Two qubits with ZZ coupling, and one mode with tilted coupling

With Pauli matrices X, Y, Z and an untruncated oscillator a, in units of a's quantum,
H = 0.25(Z₁ + Z₂) − 0.25Z₁Z₂ + a†a + (0.4(X₁ + X₂) + 0.2(Z₁ + Z₂))(a + a†).
Bound the ground energy E from below, by sums of squares and by constraints on the ground state's moments.

Bounds are rounded outwards (lower ones down, upper ones up). Gaps and percentages come from the printed numbers, unless stated otherwise.

H is real and commutes with the relabelling (2 → 1, 1 → 2). A Ritz state with up to 10 quanta gives E ≤ −1.24003352, which is S ≈ 0.490 below the uncoupled level at −0.750. Dropping the square A†A with A = 0.4(X₁ + X₂) + 0.2(Z₁ + Z₂) + a leaves −0.4 + 0.25(Z₁ + Z₂) − 0.32X₁X₂ − 0.16(X₁Z₂ + Z₁X₂) − 0.33Z₁Z₂, so E ≥ −1.3500, a gap of 0.22 S.

Any other squares A†A may be dropped too, if what remains acts on the qubits alone. Letting A combine a, a† and qubit operators of the same symmetry gives −1.2501, closing 91% of that gap. Further terms in A, the best pair first, with the runners-up in brackets:
Z₁Z₂a and Z₁Z₂a†: −1.2476, 93% closed (in their place, the pair with Y₁Y₂a would reach about −1.2479 and that with X₁X₂a −1.2485).

Allowing every A that is linear in the oscillator is the same as minimizing ⟨H⟩ over moments of degree 2 with all ⟨A†A⟩ ≥ 0, and gives −1.240067. An eigenstate also has ⟨[H, O]⟩ = 0, which that optimum violates. Of the most violated cases, these four gain most, with shares from unrounded bounds:
[H, Z₁a] = −0.2 − 0.4iY₁ − 0.4Z₁X₂ − 0.2Z₁Z₂ − Z₁a − 0.8i(Y₁a² + Y₁a†a) has the mean 3.3e-4. Imposed alone, it closes under 1% of what is left.
[H, X₁Z₂a] = −0.2X₁ − 0.4Z₂ − 0.4iX₁Y₂ + 0.2iY₁Z₂ − 0.5iY₁a − X₁Z₂a + 0.5iY₁Z₂a − 0.8i(X₁Y₂a² + X₁Y₂a†a) + 0.4i(Y₁Z₂a² + Y₁Z₂a†a) has the mean −3.7e-4. Imposed alone, it closes under 1% of what is left.
[H, Y₁Y₂a] = −0.2i(X₁Y₂ + Y₁X₂) + 0.4i(Y₁Z₂ + Z₁Y₂) − 0.5i(X₁Y₂a + Y₁X₂a) − Y₁Y₂a − 0.4i(X₁Y₂a² + X₁Y₂a†a + Y₁X₂a² + Y₁X₂a†a) + 0.8i(Y₁Z₂a² + Y₁Z₂a†a + Z₁Y₂a² + Z₁Y₂a†a) has the mean −5.6e-4. Imposed alone, it closes under 1% of what is left.
[H, Z₁Z₂a] = −0.2(Z₁ + Z₂) − 0.4i(Y₁Z₂ + Z₁Y₂) − Z₁Z₂a − 0.8i(Y₁Z₂a² + Y₁Z₂a†a + Z₁Y₂a² + Z₁Y₂a†a) has the mean 3.7e-4. Imposed alone, it closes under 1% of what is left.
A ground state has ⟨O†[H, O]⟩ ≥ 0 as well, since O cannot lower its energy. One case limits the fourth moment:
O = a²: ⟨0.8(X₁a†²a + X₂a†²a) + 0.4(Z₁a†²a + Z₂a†²a) + 2a†²a²⟩ ≤ 0.

In the table O runs over the products whose commutator fits the degree, and ⟨Oᵢ†[H, Oⱼ]⟩ is a positive matrix.
constraints | moments | lower bound | gap/S | time
degree 2: squares | 33 | −1.240067 | 6.8e-5 | 9 ms
and [H, O] | 33 | −1.240063 | 6.0e-5 | 10 ms
and O†[H, O] | 33 | −1.240063 | 6.0e-5 | 30 ms
degree 4: squares alone | 80 | −1.240067 | 6.8e-5 | 30 ms
and O†[H, O] for O = a² | 80 | −1.2400397 | 1.3e-5 | 20 ms
and [H, O] | 80 | −1.2400375 | 8.1e-6 | 30 ms
and O†[H, O] | 80 | −1.24003394* | 8.6e-7 | 0.1 s
*Proved, but the solver was too inaccurate to tell whether these constraints give more.
Squares of degree 4 alone gain nothing, as their quartic terms cannot cancel. The solver's residuals are bounded with the ground state's ‖aᵏψ‖ ≤ 1.2ᵏ, which follows from taking those powers for O. Maximizing ⟨H⟩ under the last row's constraints gives E ≤ −1.2400333 with no trial state.

With ⟨H⟩ held below the Ritz bound, the sixth row encloses these moments of the equal mixture of ground states:
moment | first row's optimum (uncertified) | proved
⟨Z₁⟩ | −0.794 | [−0.7944, −0.7943]
⟨Z₁Z₂⟩ | 0.671 | [0.6710, 0.6711]
⟨X₁a⟩ | −0.525 | [−0.5252, −0.5251]
⟨Z₁a⟩ | −0.560 | [−0.5598, −0.5597]
⟨a²⟩ | 0.644 | [0.6440, 0.6441]
⟨a†a⟩ | 0.613 | [0.6129, 0.6130]